Three spins coupled to one boson mode

X and Z are Pauli matrices, a string is a product of them, and a annihilates a boson. Enclose the lowest eigenvalue E₀ of
  (a) H = −X₁ − 4X₂ − 4X₃ + a†a + (a + a†)(Z₁ + 2Z₂ + 2Z₃)
  (b) H = −4X₁ − 4X₂ − X₃ + a†a + (a + a†)(2Z₁ + Z₂ + Z₃)
  (c) H = −X₁ − X₂ − 2X₃ + 2a†a + (a + a†)(Z₁ + 2Z₂ + Z₃)
  (d) H = −4X₁ − 2X₂ − X₃ + 2a†a + (a + a†)(Z₁ + 2Z₂ + 2Z₃)

Bounds are rounded outwards (lower ones down, upper ones up). Percentages come from the rounded numbers as printed.

(a) A mode of frequency ω that couples to a spin operator Q has ωa†a + (a + a†)Q = ω(a + Q/ω)†(a + Q/ω) − Q²/ω. The first term is nonnegative, and is dropped. Here Q²/ω is
  (Z₁ + 2Z₂ + 2Z₃)²/1 = 9 + 4Z₁Z₂ + 4Z₁Z₃ + 8Z₂Z₃, for a
so H ≥ −9 + K, with K = −X₁ − 4X₂ − 4X₃ − 4Z₁Z₂ − 4Z₁Z₃ − 8Z₂Z₃. On any set of mutually anticommuting strings P, Σ⟨P⟩² ≤ 1, because the operator Σ⟨P⟩P has the mean Σ⟨P⟩² and squares to that same number. These inequalities can be added with weights. The weighted sets
  2 × {X₁, Z₁Z₂}
  2 × {X₂, Z₁Z₂}
  4 × {X₃, Z₁Z₃}
  5 × {X₂, Z₂Z₃}
  3 × {X₃, Z₂Z₃}
add up to 2⟨X₁⟩² + 7⟨X₂⟩² + 7⟨X₃⟩² + 4⟨Z₁Z₂⟩² + 4⟨Z₁Z₃⟩² + 8⟨Z₂Z₃⟩² ≤ 16. By Cauchy–Schwarz, with each squared coupling divided by its coefficient in that sum,
  ⟨K⟩² ≤ 16·(1/2 + 16/7 + 16/7 + 16/4 + 16/4 + 64/8) = 2360/7,
so E₀ ≥ −27.3615.

For an upper bound, give the spins (⟨Z⟩, ⟨X⟩) = (−1, 0), (−0.96, 0.28), (−0.96, 0.28), so that ⟨Q⟩ is −4.84 for a. A coherent state with a = −⟨Q⟩/ω adds −⟨Q⟩²/ω, and ⟨H⟩ = −4·0.28 − 4·0.28 − 23.4256 = −25.6656.

Hence −27.3615 ≤ E₀ ≤ −25.6656, a gap of 6.6% of the trial energy's depth below the mean over all spin states with no bosons (at 0). Numerically (uncertified) E₀ ≈ −25.8576, so the lower bound has 89% of the slack.

(b) Here Q²/ω is
  (2Z₁ + Z₂ + Z₃)²/1 = 6 + 4Z₁Z₂ + 4Z₁Z₃ + 2Z₂Z₃, for a
so H ≥ −6 + K, with K = −4X₁ − 4X₂ − X₃ − 4Z₁Z₂ − 4Z₁Z₃ − 2Z₂Z₃. The weighted sets
  3 × {X₁, Z₁Z₂}
  5 × {X₂, Z₁Z₂}
  6 × {X₁, Z₁Z₃}
  2 × {X₃, Z₁Z₃}
  4 × {X₂, Z₂Z₃}
add up to 9⟨X₁⟩² + 9⟨X₂⟩² + 2⟨X₃⟩² + 8⟨Z₁Z₂⟩² + 8⟨Z₁Z₃⟩² + 4⟨Z₂Z₃⟩² ≤ 20. By Cauchy–Schwarz,
  ⟨K⟩² ≤ 20·(16/9 + 16/9 + 1/2 + 16/8 + 16/8 + 4/4) = 1630/9,
so E₀ ≥ −19.4578.

For an upper bound, give the spins (⟨Z⟩, ⟨X⟩) = (0.96, 0.28), (0.8, 0.6), (1, 0), so that ⟨Q⟩ is 3.72 for a. Then ⟨H⟩ = −4·0.28 − 4·0.6 − 13.8384 = −17.3584.

Hence −19.4578 ≤ E₀ ≤ −17.3584, a gap of 12% of the trial energy's depth below the mean over all spin states with no bosons (at 0). Numerically E₀ ≈ −17.5537, so the lower bound has 91% of the slack.

(c) Here Q²/ω is
  (Z₁ + 2Z₂ + Z₃)²/2 = 3 + 2Z₁Z₂ + Z₁Z₃ + 2Z₂Z₃, for a
so H ≥ −3 + K, with K = −X₁ − X₂ − 2X₃ − 2Z₁Z₂ − Z₁Z₃ − 2Z₂Z₃. The weighted sets
  5 × {X₁, Z₁Z₂}
  3 × {X₂, Z₁Z₂}
  4 × {X₃, Z₁Z₃}
  2 × {X₂, Z₂Z₃}
  6 × {X₃, Z₂Z₃}
add up to 5⟨X₁⟩² + 5⟨X₂⟩² + 10⟨X₃⟩² + 8⟨Z₁Z₂⟩² + 4⟨Z₁Z₃⟩² + 8⟨Z₂Z₃⟩² ≤ 20. By Cauchy–Schwarz,
  ⟨K⟩² ≤ 20·(1/5 + 1/5 + 4/10 + 4/8 + 1/4 + 4/8) = 41,
so E₀ ≥ −3 − √41 ≥ −9.4032.

For an upper bound, give the spins (⟨Z⟩, ⟨X⟩) = (−0.96, 0.28), (−1, 0), (−0.8, 0.6), so that ⟨Q⟩ is −3.76 for a. Then ⟨H⟩ = −0.28 − 2·0.6 − 0.5·14.1376 = −8.5488.

Hence −9.4032 ≤ E₀ ≤ −8.5488, a gap of 10% of the trial energy's depth below the mean over all spin states with no bosons (at 0). Numerically E₀ ≈ −8.7055, so the lower bound has 82% of the slack.

(d) Here Q²/ω is
  (Z₁ + 2Z₂ + 2Z₃)²/2 = 9/2 + 2Z₁Z₂ + 2Z₁Z₃ + 4Z₂Z₃, for a
so H ≥ −9/2 + K, with K = −4X₁ − 2X₂ − X₃ − 2Z₁Z₂ − 2Z₁Z₃ − 4Z₂Z₃. The weighted sets
  5 × {X₁, Z₁Z₂}
  5 × {X₁, Z₁Z₃}
  6 × {X₂, Z₂Z₃}
  3 × {X₃, Z₂Z₃}
add up to 10⟨X₁⟩² + 6⟨X₂⟩² + 3⟨X₃⟩² + 5⟨Z₁Z₂⟩² + 5⟨Z₁Z₃⟩² + 9⟨Z₂Z₃⟩² ≤ 19. By Cauchy–Schwarz,
  ⟨K⟩² ≤ 19·(16/10 + 4/6 + 1/3 + 4/5 + 4/5 + 16/9) = 5111/45,
so E₀ ≥ −15.1573.

For an upper bound, give the spins (⟨Z⟩, ⟨X⟩) = (0.8, 0.6), (0.96, 0.28), (1, 0), so that ⟨Q⟩ is 4.72 for a. Then ⟨H⟩ = −4·0.6 − 2·0.28 − 0.5·22.2784 = −14.0992.

Hence −15.1573 ≤ E₀ ≤ −14.0992, a gap of 7.5% of the trial energy's depth below the mean over all spin states with no bosons (at 0). Numerically E₀ ≈ −14.2332, so the lower bound has 87% of the slack.